Delsarte–Yudin bounds for 18 particles on the sphere S² with the double-Gaussian potential exp(−1.5r²) − 0.5 exp(−4.5r²)

N = 18 classical particles lie on the unit sphere in ℝ³, and r is the chord between two. The energy E sums exp(−1.5r²) − 0.5 exp(−4.5r²) over all 153 pairs, and E₀ is its minimum. Particles may coincide.

Bounds are rounded outwards (lower ones down, upper ones up). Gaps and the slack on the trial come from the printed bounds.

Write exp(−1.5r²) − 0.5 exp(−4.5r²) as f(t), with t = x·y = 1 − r²/2. The zonal polynomials of S² are P₁ = t, P₂ = (3t² − 1)/2, P₃ = (5t³ − 3t)/2, P₄ = (35t⁴ − 30t² + 3)/8, P₅ = (63t⁵ − 70t³ + 15t)/8, … By the addition theorem, each structure factor S_k = 1 + (1/9) Σ_pairs P_k(t) is a sum of squares. For h = Σ c_k P_k,
E = 162 c₀ − 9 h(1) + Σ_pairs (f − h) + 9 Σ_(k≥1) c_k S_k,
so E₀ ≥ 162 c₀ − 9 h(1) if h ≤ f and c₁, c₂, … ≥ 0. Numerically f = 0.138 + 0.261 P₁ + 0.175 P₂ + 0.0479 P₃ − 0.0220 P₄ − 0.0375 P₅ − 0.0295 P₆ + … The negative P₄ term rules out h = f.

Linear programs find h, and interval arithmetic proves h ≤ f. The dual optimum (uncertified) gives a particle w partners at each contact point t, and its first negative S_k shows the least degree worth trying next.
degree | t (w) with w ≥ 0.01 | f(t) | lower bound | next S_k ≤ −0.002 (k ≤ 30) | seconds
1 | −0.059 (17) | 0.042 | 6.37 | S₂ = −7.4 | 0.07
2 | −1 (4.2), 0.25 (12.8) | 0.002, 0.105 | 12.16 | S₃ = −7.5 | 0.07
3 | −0.834 (4.6), 0.111 (10.7), 1 (1.7) | 0.004, 0.069, 0.5 | 14.323 | S₆ = −1.8 | 0.05
6 | −1 (1), −0.767 (3.7), 0.113 (10.6), 1 (1.7) | 0.002, 0.005, 0.07, 0.5 | 14.343 | S₇ = −0.27 | 0.06
8 | −0.979 (1.4), −0.756 (3.2), 0.103 (10.7), 1 (1.7) | 0.003, 0.005, 0.068, 0.5 | 14.345 | S₁₁ = −0.075 | 0.07
11 | −0.978 (1.4), −0.754 (3.2), 0.104 (10.7), 1 (1.7) | 0.003, 0.005, 0.068, 0.5 | 14.345 | – | 0.07

The best of 300 descents puts the particles on 7 sites, to within r = 0.02: 4 sites holding 3 and 3 sites holding 2. Pairs of sites lie at t = −0.996 (×1), −0.910 (×2), −0.757 (×2), −0.650 (×1), −0.036 (×4), 0.020 (×4), 0.047 (×2), 0.147 (×1), 0.277 (×2), 0.418 (×2). Its S_k start 0.019, 0.0036, 0.15, 6.6, 3.3, 0.71. Its verified energy gives 14.345 ≤ E₀ ≤ 14.644. Random positions average 21.187, so the correlation energy (the amount that the upper bound saves) is 6.543. Relative to the correlation energy, the gap is 126% at degree 1, 38% at 2, 4.9% at 3, 4.6% at 6, 4.6% at 8 and 4.6% at 11.

A short certificate is exactly
h = 0.116 + 0.213 P₁ + 0.134 P₂ + 0.036 P₃,
with h ≤ f proved on 8 subintervals. It has h(1) = 0.499 against f(1) = 0.5, so E₀ ≥ 14.301. Its slack on the trial is 0.343. From unrounded values, the S_k supply 26.0% of that, including S₁ (10.8%) and S₃ (13.9%). The table shares out the rest, assigning the trial's pairs to the nearest local minimum of f − h.
t | P₁, P₂, P₃ | f | h | pairs | share of slack
−0.842 | −0.842, 0.563, −0.229 | 0.0040 | 0.0039 | 37 | 7.4%
0.112 | 0.112, −0.481, −0.164 | 0.0695 | 0.0695 | 101 | 62.2%
1 | 1, 1, 1 | 0.5000 | 0.4990 | 15 | 4.4%

The same h gives E₀ ≥ 0.058N² − 0.2495N for every N.
N | lower | trial's sites × occupancy | upper
16 | 10.856 | 2×3 + 5×2 | 11.091
17 | 12.520 | 3×3 + 4×2 | 12.831
18 | 14.301 | 4×3 + 3×2 | 14.644
19 | 16.197 | 5×3 + 2×2 | 16.606
20 | 18.210 | 2×4 + 4×3 | 18.626

Must particles come close? If all pairs have r ≥ r₀, h ≤ f is only needed there, and degree 30 gives E ≥ 14.391 for r₀ = 0.05, E ≥ 14.526 for r₀ = 0.1 and E ≥ 15.002 for r₀ = 0.2. The last exceeds the upper bound, so every ground state has a pair with r < 0.2.